Bounding an observable with 2-RDM conditions: 7 electrons in 6 orbitals of the aminomethyl radical with its C–N bond stretched to 3.30 Å

The aminomethyl radical (CH₄N, SMILES [CH2]N), with its C–N bond stretched from 1.39 to 3.30 Å. Bond lengths in Å: C–H3 1.07. We keep 7 electrons in 6 localized ROHF/6-31G* orbitals of the doublet, and freeze the other 10. Filled in the mean field: 1 = σ(C–H3), 2 = sp(N), 3 = sp(C). Half filled: 4 = p(N). Empty: 5 = p(C), 6 = σ*(C–H3).

H = Σ h_pq E_pq + ½ Σ (pq|rs)(E_pq E_rs − δ_qr E_ps), where E_pq = a_p†a_q + b_p†b_q, and a and b annihilate up and down electrons. Our bounds are for this finite model, defined by these rounded integrals, with h_pq = h_qp, (pq|rs) = (qp|rs) = (rs|pq) and all others zero. Repulsion integrals under 3 were replaced by their mean field. All energies are in millihartree.
h11 = −2721, h22 = −2582, h33 = −2450, h44 = −2283, h55 = −2335, h66 = −1804, h13 = −155, h14 = 6, h15 = 17, h16 = −227, h23 = −16, h24 = −57, h25 = −6, h26 = −8, h34 = 4, h35 = 40, h36 = −45, h45 = 1, h46 = −1, h56 = 6
(11|11) = 711, (11|22) = 154, (11|33) = 436, (11|44) = 144, (11|55) = 497, (11|66) = 644, (22|22) = 757, (22|33) = 196, (22|44) = 612, (22|55) = 175, (22|66) = 155, (33|33) = 635, (33|44) = 185, (33|55) = 535, (33|66) = 447, (44|44) = 674, (44|55) = 163, (44|66) = 145, (55|55) = 609, (55|66) = 488, (66|66) = 637
(13|13) = 23, (15|15) = 42, (16|16) = 155, (24|24) = 74, (35|35) = 64, (36|36) = 32, (56|56) = 29
(11|13) = 8, (11|14) = 3, (11|16) = 4, (11|24) = 9, (11|25) = −6, (11|34) = −16, (11|36) = 40, (11|45) = −3, (11|46) = −3, (22|13) = 5, (22|14) = −3, (22|15) = −6, (22|16) = 12, (22|25) = 19, (22|26) = 5, (22|34) = 17, (22|35) = −15, (22|36) = −4, (22|45) = 6, (22|46) = 3, (33|13) = 30, (33|16) = 103, (33|24) = 17, (33|25) = −7, (33|34) = −22, (33|36) = −7, (33|45) = −4, (44|13) = 4, (44|14) = −3, (44|15) = −4, (44|16) = 11, (44|24) = 6, (44|25) = 15, (44|26) = 4, (44|34) = 19, (44|35) = −10, (44|36) = −4, (44|45) = 8, (44|46) = 4, (55|13) = 19, (55|16) = 115, (55|23) = −3, (55|24) = 12, (55|25) = −8, (55|34) = −19, (55|35) = −3, (55|36) = 3, (55|45) = −4, (66|13) = 4, (66|14) = 3, (66|16) = −12, (66|24) = 9, (66|25) = −6, (66|34) = −16, (66|36) = 30, (66|45) = −3, (66|46) = −3
(13|16) = 16, (13|36) = 18, (15|35) = 27, (15|56) = 30, (16|34) = −5, (16|36) = −13, (23|24) = 4, (35|45) = −3, (35|56) = 19

We want two-sided bounds on A = d3, the probability that sp(C) is doubly occupied, in the lowest doublet. Which conditions matter for it? The variational 2-RDM (two-electron reduced density matrix) lower bound, or bootstrap, is a semidefinite program. Its unknowns are the one- and two-body moments (expectation values), and it minimizes ⟨H⟩ under conditions that the true state meets. The moments that it finds, the minimizer, need not be those of any state. They can be taken real, and averaged over spin rotations. For an open shell, averaging over rotations makes the program smaller but the bound weaker. We start with the sum rules ⟨N⟩ = 7, ⟨E_pq N⟩ = 7⟨E_pq⟩ and ⟨S²⟩ = ¾, and with ⟨O†O⟩ ≥ 0 for every O that removes two electrons (the P condition), adds two (Q) or moves one (G). To bound A, we minimize ⟨A⟩ or ⟨−A⟩ instead, with the ceiling ⟨H⟩ ≤ −10830.14, which is just above the energy of CI in the configurations 221110, 122110, 222010, 021112, 121111, 212110, 221200 and 022111. We build several such CI states with the help of the exact eigenvector, and pick one with a small error. At each step we try further conditions, going on to larger ones, up to a limit, if none gains much. We shortlist them by their results, and from that list keep the cheapest that narrows the range at least half as much as the best. Tables also give the gain in the energy bound.

For orbital 1, say, α1 = a1†a1, β1 = b1†b1, α1′ = 1 − α1, n1 = E11, m1 = 2 − n1, q1 = n1 − 1, S1 is its spin, and z1, s1 and d1 project on zero, single and double occupation. A configuration lists the number of electrons in each orbital. We compare with a trial state, here the lowest doublet eigenvector, at −10830.787. Its main configurations, with their weights rounded down, are 221110 93.4%, 122110 4.2%, 222010 0.99%, 021112 0.70%, 121111 0.32%, 212110 0.09%. Numbers are computed in floating point unless they are called proved. Proved bounds are rounded outwards. Unproved energies and gains can be off by 1 in their last digit, as we round them so that they add up. Working uses the printed numbers, an expectation value given without working uses the unrounded moments, and a 0 may be a small number rounded.

The trial state has ⟨A⟩ = 0.0538. Adding λA to H, made Hermitian, would change its energy by λ⟨A⟩ − ½χλ² to second order, with χ = 0.247 per hartree. So actual states with a small extra energy g can shift ⟨A⟩ by about √(2χg). P, Q and G bound the energy by −10834.876, which is g = 4.736 below the ceiling, and that suggests a range of ±0.0484. Diagonalizing H + λA for all λ shows that actual doublet states within that g shift it by −0.0376 and +0.2089 at most.

Step 1. The range is 0.0194 to 0.3865, a width of 0.3671. We always look at the end that is further from the trial state's value. Here that is the upper end, the minimizer of ⟨−A⟩. We show a few of the moments, rounded, in units of 10⁻⁴. We mostly pick ones that differ a lot from the trial state's, or that A or a test below depends on.
moment | meaning | trial state | minimizer
d3 | sp(C) doubly occupied | 538 | 3865
q3 | excess electrons in sp(C) | 536 | 3706
s3 | sp(C) singly occupied | 9460 | 5976
s5 | p(C) singly occupied | 9989 | 6439
q3q4 | excess electrons in sp(C) times excess electrons in p(N) | −101 | −203
S4·S5 | spin correlation of p(N) and p(C) | −4754 | −1615
E53² | a pair from sp(C) to p(C) | 0 | −1328
Against the trial state, the minimizer changes the terms of H that move no electrons by +7.69. Among the others, it saves most on moving a pair from sp(C) to p(C) (−8.50), then a pair from σ(C–H3) to σ*(C–H3) (−3.47), then two electrons from σ(C–H3) and sp(C) to p(C) (−2.87).

In the first two steps we search separately for broken equations ⟨[H, E_pq]⟩ = 0, and may reserve a numbered test for one of them, even if other kinds of test promise more. To find the other numbered tests, we scan thousands of simple inequalities at the minimizer, and pick a few that it breaks, favouring short ones with a large estimated gain.

(1) An eigenstate's energy doesn't change to first order when sp(C) is rotated into σ(C–H3), so ⟨[H, E13]⟩ = 0. We write out the commutator's largest terms, with the moments as plain numbers, and add the others last.
⟨[H, E13]⟩ = ⟨127.5 − 127.5 q3 − 205 E31 − 153 E31n3 − 30 s3 − 54 S3·S5 − 108.5 m1 + …⟩ = 127.5 − 127.5(0.3706) − 205(0.1357) − 153(0.1425) − 30(0.5976) − 54(0.1492) − 108.5(0.0542) + (−1.92) ≈ −3.16, which is impossible.

(2) An odd number of electrons in sp(N) and sp(C) leaves a net spin. With Y = m2 − q3 − 2 q4 and T = S2 + S3, Y + 2Tz is odd, so its square is at least 1, and averaging over rotations gives 3Y² + 4T² ≥ 3.
⟨Y²⟩ = ⟨5 + m2 + 2 z2 − s3 − 4 s4 − 2 m2q3 − 4 m2q4 + 4 q3q4⟩ = 50000 + 12 + 2(0) − 5976 − 4(9893) − 2(6) − 4(4) + 4(−203) = 3624
⟨T²⟩ = ⟨¾ s2 + ¾ s3 + 2 S2·S3⟩ = ¾(11) + ¾(5976) + 2(−1) ≈ 4488
⟨3Y² + 4T² − 3⟩ = 3(3624) + 4(4488) − 30000 = −1176, which is impossible. The trial state gives 130.

(3) W = 3 S3·S4 − 5 S3·S5 vanishes unless sp(C) has an unpaired electron. If only orbital 4 has one too, W ≥ −9/4, and if only 5 has, W ≥ −5/4. If both have, W is −½ in the quartet and −3 or 4 in the doublets. So W ≥ −3 s3.
⟨3 s3 + 3 S3·S4 − 5 S3·S5⟩ = 3(5976) + 3(−4436) − 5(1492) = −2840, which is impossible. The trial state gives 1975.

Erdahl's T1 condition is ⟨O†O + OO†⟩ ≥ 0 for any sum O of products of three annihilators. The three-body terms cancel. T2 is like T1, but for products of a creator followed by two annihilators. T2′ extends T2 by letting each of its two squares add its own single annihilators, on any of the same orbitals, to O. Braces limit O to some orbitals. Three sets in braces give the orbitals for each of O's three factors. We can ask that a few orbitals have a positive reduced density matrix, with only the electron numbers and spins that the other orbitals can complete. Its higher moments are new unknowns, shared with any other condition on those orbitals. The Brillouin conditions are ⟨[H, E_pq]⟩ = 0, which holds in any eigenstate.
A condition's cost is its number of Lagrange multipliers: one for an equation or inequality, and r(r + 1)/2 for each spin block with r rows, which makes 2034 for P, Q and G.
To search for good orbitals for a type of condition, we estimate the gains of many choices for the end that we look at, solve with up to three of the most promising, and list the best for that end. Other candidates may just take the orbitals of a numbered test. In all we solve with 17 conditions, and list 10.
condition | cost | energy gain | least ⟨A⟩ | greatest ⟨A⟩ | width
(1) alone | 1 | 0.000 | 0.0351 | 0.3851 | 0.3500
Brillouin conditions | 15 | 0.000 | 0.0364 | 0.3846 | 0.3482
T1 on {3,4,5} | 37 | 0.867 | 0.0215 | 0.3424 | 0.3209
(2) for every choice of orbitals | 60 | 0.101 | 0.0194 | 0.3757 | 0.3563
density matrix of {2,3,4} | 104 | 0.187 | 0.0195 | 0.3681 | 0.3486
density matrix of {1,3,6} | 104 | 1.024 | 0.0219 | 0.2628 | 0.2409
density matrix of {3,4,5} | 104 | 1.314 | 0.0222 | 0.3266 | 0.3044
(3) for every choice of orbitals | 120 | 0.498 | 0.0206 | 0.3640 | 0.3434
T1 on {5}{1,3,5}{1,3,4,6} | 151 | 1.845 | 0.0259 | 0.2788 | 0.2529
T2′ on {4,5}†{4,5}{1,3,4} | 520 | 1.032 | 0.0220 | 0.3460 | 0.3240
The Brillouin conditions close 0% of the energy gap, and 5% of the range. We keep the density matrix of {1,3,6}.

Step 2. We look at the upper end, the minimizer of ⟨−A⟩.
moment | meaning | trial state | minimizer
d3 | sp(C) doubly occupied | 538 | 2628
s3 | sp(C) singly occupied | 9460 | 7246
S4·S5 | spin correlation of p(N) and p(C) | −4754 | −2426
E43² | a pair from sp(C) to p(N) | −21 | −158
E53² | a pair from sp(C) to p(C) | 0 | −763

(4) The spin of p(C) can couple to sp(C) only while that holds one electron, and S3·S5 is −¾ in a singlet and ¼ in a triplet. So S3·S5 ≤ ¼ s3.
⟨¼ s3 − S3·S5⟩ = ¼(7246) − 1823 = −11.5, which is impossible. The trial state gives 12.3.

(5) An orbital that is empty or doubly occupied acts as a spin ½ (Anderson's pseudospin), which adding a pair flips. W = ¼[(n3 − 1)(n4 − 1) + (E34² + E43²)] is a product of the pseudospins of sp(C) and p(N). It is ¼ or −¾ if neither is singly occupied, and otherwise 0. So W ≥ −¾(1 − s4).
⟨¾(1 − s4) + W⟩ = ⟨¾ − ¾ s4 + ¼ q3q4 + ½ E43²⟩ = 7500 − ¾(9874) + ¼(−195) + ½(−158) ≈ −33, which is impossible. The trial state gives 49.

Doublet or quartet limits O to that spin. A triangle inequality says that the probabilities of an occupation pattern on three spin orbitals and of its opposite have a nonnegative sum. The stability condition is ⟨[O†, [H, O]]⟩ ≥ 0 for every combination O of the E_pq, which keeps N and S and so can't lower the energy.
We solve with 12 conditions, and list 9.
condition | cost | energy gain | least ⟨A⟩ | greatest ⟨A⟩ | width
(4) alone | 1 | 0.000 | 0.0219 | 0.2615 | 0.2396
Brillouin conditions | 15 | 0.052 | 0.0391 | 0.2558 | 0.2167
(5) for every choice of orbitals | 30 | 0.000 | 0.0219 | 0.2599 | 0.2380
density matrix of {3,4,5} | 104 | 1.132 | 0.0253 | 0.1904 | 0.1651
quartet T2 on {1,3,4,5} | 300 | 0.950 | 0.0246 | 0.2154 | 0.1908
T1 on {3,5}{3,4,5}{1,4,5,6} | 328 | 1.203 | 0.0257 | 0.1869 | 0.1612
all triangle inequalities | 440 | 0.019 | 0.0219 | 0.2531 | 0.2312
T2 on {1,3,4,5}†{4,5}{3,4,5} | 606 | 1.001 | 0.0252 | 0.2126 | 0.1874
stability condition | 666 | 0.000 | 0.0219 | 0.2628 | 0.2409
We keep the density matrix of {3,4,5}.

Step 3. We look at the upper end, the minimizer of ⟨−A⟩.
moment | meaning | trial state | minimizer
d3 | sp(C) doubly occupied | 538 | 1904
s5 | p(C) singly occupied | 9989 | 8581
S1·S4 | spin correlation of σ(C–H3) and p(N) | −234 | −356
S1·S5 | spin correlation of σ(C–H3) and p(C) | 94 | 113
E53² | a pair from sp(C) to p(C) | 0 | −446

(6) W = 3 S1·S4 − 5 S1·S5 vanishes unless σ(C–H3) has an unpaired electron. If only orbital 4 has one too, W ≥ −9/4, and if only 5 has, W ≥ −5/4. If both have, W is −½ in the quartet and −3 or 4 in the doublets. So W ≥ −3 s1.
⟨3 s1 + 3 S1·S4 − 5 S1·S5⟩ = 3(422) + 3(−356) − 5(113) = −367, which is impossible. The trial state gives 193.

(7) This tests the amplitude for moving an electron from σ(C–H3) to σ*(C–H3) with the T2 operators u = E51a6, v = E51a1 and w = E56a6, writing (u,v) for ⟨u†v + vu†⟩.
(u,u) = ⟨½ m1 + ½ n6 + ½ m1q5 − ½ m1n6 − ½ q5n6 − 2 S1·S5⟩ = ½(625) + ½(210) + ½(24) − ½(401) − ½(10) − 2(113) = −2, which is already impossible
(v,v) = ⟨½ − ½ m1 − ½ q5 + z1 + ½ m1q5⟩ = 5000 − ½(625) − ½(−1333) + 101 + ½(24) = 5467
(w,w) = ⟨½ + ½ q5 − ½ n6 + d6 − ½ q5n6⟩ = 5000 + ½(−1333) − ½(210) + 98 − ½(10) = 4321.5
(u,v) = ⟨−½ E61m1 − ½ E61q5 − ½ E51E65⟩ = −½(−42) − ½(−27) − ½(−761) = 415
(u,w) = ⟨½ E61n6 + ½ E51E65⟩ = ½(13) + ½(−761) = −374
(v,w) = ⟨½ E61²⟩ = ½(−1727) = −863.5
For O = 14u − v + w, (O,O) = 196(−2) + 5467 + 4321.5 − 28(415) + 28(−374) − 2(−863.5) = −10968.5, which is impossible. The trial state gives 2332.

We solve with 12 conditions, and list 8.
condition | cost | energy gain | least ⟨A⟩ | greatest ⟨A⟩ | width
Brillouin conditions | 15 | 0.067 | 0.0418 | 0.1842 | 0.1424
T2 on {5,6} | 39 | 0.001 | 0.0253 | 0.1900 | 0.1647
density matrix of {1,4,5} | 104 | 0.060 | 0.0256 | 0.1880 | 0.1624
quartet T2 on {1,5,6}†{1,5,6}{3,5,6} | 171 | 0.576 | 0.0275 | 0.1617 | 0.1342
T1 on {5,6}{1,3,5}{1,3,6} | 181 | 1.126 | 0.0315 | 0.1445 | 0.1130
T2 on {1,5,6} | 423 | 0.700 | 0.0292 | 0.1638 | 0.1346
all triangle inequalities | 440 | 0.000 | 0.0253 | 0.1902 | 0.1649
T2 on {1,4,6}†{1,5}{1,3,6} | 681 | 0.975 | 0.0306 | 0.1528 | 0.1222
We keep quartet T2 on {1,5,6}†{1,5,6}{3,5,6}.

Step 4. We look at the upper end, the minimizer of ⟨−A⟩.
moment | meaning | trial state | minimizer
d3 | sp(C) doubly occupied | 538 | 1617
s5 | p(C) singly occupied | 9989 | 8901
S1·S4 | spin correlation of σ(C–H3) and p(N) | −234 | −385
S1·S5 | spin correlation of σ(C–H3) and p(C) | 94 | 122
E53² | a pair from sp(C) to p(C) | 0 | −313

(8) The spin of p(C) can couple to σ(C–H3) only while that holds one electron. So S1·S5 ≤ ¼ s1.
⟨¼ s1 − S1·S5⟩ = ¼(458) − 122 = −7.5, which is impossible. The trial state gives 19.6.

(9) This tests the amplitude for moving an electron from σ(C–H3) to sp(C) with the T2 operators u = b1†a1a4, v = b1†a3a4 and w = b3†a1a4.
(u,u) = ⟨α1β1′α4 + α1′β1α4′⟩ = ⟨½ m1 − z1 + ⅔ S1·S4⟩ = −28, which is already impossible
(v,v) = ⟨β1′α3α4 + β1α3′α4′⟩ = ⟨¼ − ¼ q3 − ¼ q4 + ¼ m1q3 + ¼ m1q4 + ¼ q3q4 + ⅓ S1·S3 + ⅓ S1·S4 + ⅓ S3·S4⟩ = 620
(w,w) = ⟨α1β3′α4 + α1′β3α4′⟩ = ⟨¼ − ¼ q3 + ¼ q4 + ¼ m1q3 − ¼ m1q4 − ¼ q3q4 + ⅓ S1·S3 + ⅓ S1·S4 + ⅓ S3·S4⟩ = 630
(u,v) = ⟨−a3†a1 + a3†a1β1′ + a3†a1α4⟩ = ⟨−⅓ E31 + ½ E31m1 + ⅙ E31q4 − ⅙ E41E34⟩ = −63
(u,w) = ⟨b3†b1α1′ − b3†b1α4⟩ = ⟨−⅓ E31 + ½ E31m1 − ⅓ E31q4 − ⅙ E41E34⟩ = −70
(v,w) = ⟨−a3†b3†b1a1⟩ = ⟨−½ E31²⟩ = −3
For O = 7u + v + w, (O,O) = 49(−28) + 620 + 630 + 14(−63) + 14(−70) + 2(−3) = −1990, which is impossible. The trial state gives 765.

We solve with 14 conditions, and list 8.
condition | cost | energy gain | least ⟨A⟩ | greatest ⟨A⟩ | width
Brillouin conditions | 15 | 0.018 | 0.0423 | 0.1578 | 0.1155
(8) for every choice of orbitals | 30 | 0.013 | 0.0275 | 0.1614 | 0.1339
density matrix of {1,3,4} | 104 | 0.026 | 0.0276 | 0.1600 | 0.1324
(9) for every choice of orbitals | 120 | 0.003 | 0.0275 | 0.1612 | 0.1337
T1 on {1,3,5,6} | 220 | 0.627 | 0.0319 | 0.1355 | 0.1036
T2′ on {1,5,6} | 606 | 0.272 | 0.0295 | 0.1551 | 0.1256
T2 on {1,3,5,6}†{1,5}{1,3,6} | 1200 | 0.706 | 0.0324 | 0.1328 | 0.1004
T2′ on {1,3,5,6}†{5,6}{1,3,6} | 1588 | 0.863 | 0.0337 | 0.1254 | 0.0917
We keep T1 on {1,3,5,6}.

Step 5. We look at the upper end, the minimizer of ⟨−A⟩.
moment | meaning | trial state | minimizer
d3 | sp(C) doubly occupied | 538 | 1355
q5 | excess electrons in p(C) | −11 | −776
s5 | p(C) singly occupied | 9989 | 9170
S1·S4 | spin correlation of σ(C–H3) and p(N) | −234 | −397
E53² | a pair from sp(C) to p(C) | 0 | −279

(10) An odd number of electrons in σ(C–H3), p(N) and σ*(C–H3) leaves a net spin. With Y = m1 + q4 − n6 and T = S1 + S4 + S6, Y + 2Tz is odd, so 3Y² + 4T² ≥ 3.
⟨Y²⟩ = ⟨1 + m1 + n6 + 2 z1 − s4 + 2 d6 + 2 m1q4 − 2 m1n6 − 2 q4n6⟩ = 10000 + 635 + 194 + 2(87) − 9871 + 2(79) + 2(−2) − 2(355) − 2(1) = 574
⟨T²⟩ = ⟨¾ s1 + ¾ s4 + ¾ s6 + 2 S1·S4 + 2 S1·S6 + 2 S4·S6⟩ = ¾(460) + ¾(9871) + ¾(36) + 2(−397) + 2(5) + 2(−29) ≈ 6933
⟨3Y² + 4T² − 3⟩ = 3(574) + 4(6933) − 30000 = −546, which is impossible. The trial state gives 889.

We solve with 12 conditions, and list 9.
condition | cost | energy gain | least ⟨A⟩ | greatest ⟨A⟩ | width
(10) alone | 1 | 0.000 | 0.0319 | 0.1353 | 0.1034
Brillouin conditions | 15 | 0.007 | 0.0445 | 0.1323 | 0.0878
(10) for every choice of orbitals | 60 | 0.000 | 0.0319 | 0.1353 | 0.1034
density matrix of {1,5,6} | 104 | 0.273 | 0.0332 | 0.1176 | 0.0844
quartet T1 | 210 | 0.016 | 0.0320 | 0.1332 | 0.1012
density matrices of {1,3,4}, {1,4,6} and {1,5,6} | 312 | 0.299 | 0.0334 | 0.1153 | 0.0819
density matrix of {1,3,5,6} | 846 | 0.518 | 0.0357 | 0.0975 | 0.0618
all of T1 | 2695 | 0.314 | 0.0342 | 0.1171 | 0.0829
T2 on {1,3,4,5,6}†{1,3,4}{1,3,4,5,6} | 6600 | 0.227 | 0.0336 | 0.1240 | 0.0904
The Brillouin conditions close 1% of the energy gap, but 15% of the range. We keep the density matrices of {1,3,4}, {1,4,6} and {1,5,6}.

For comparison, we add whole conditions to P, Q and G in place of ours.
condition | cost | energy gap | width | width with the Brillouin conditions too
all of T1 | 2695 | 0.463 | 0.0912 | 0.0776
all of T2′ | 30201 | 0.040 | 0.0557 | 0.0437

For the member of the multiplet with Sz = S, which S₊ annihilates, instead of the average over rotations, P, Q and G alone would cost 5772 and leave an energy gap of 1.836.

For the conditions that we kept, the Lagrange multipliers write A and −A as constants plus terms with nonnegative expectation values (sum-of-squares certificates, too long to print). Rounding them and the trial state, checking in exact arithmetic and rounding the result outwards proves 0.0334 ≤ ⟨A⟩ ≤ 0.1154.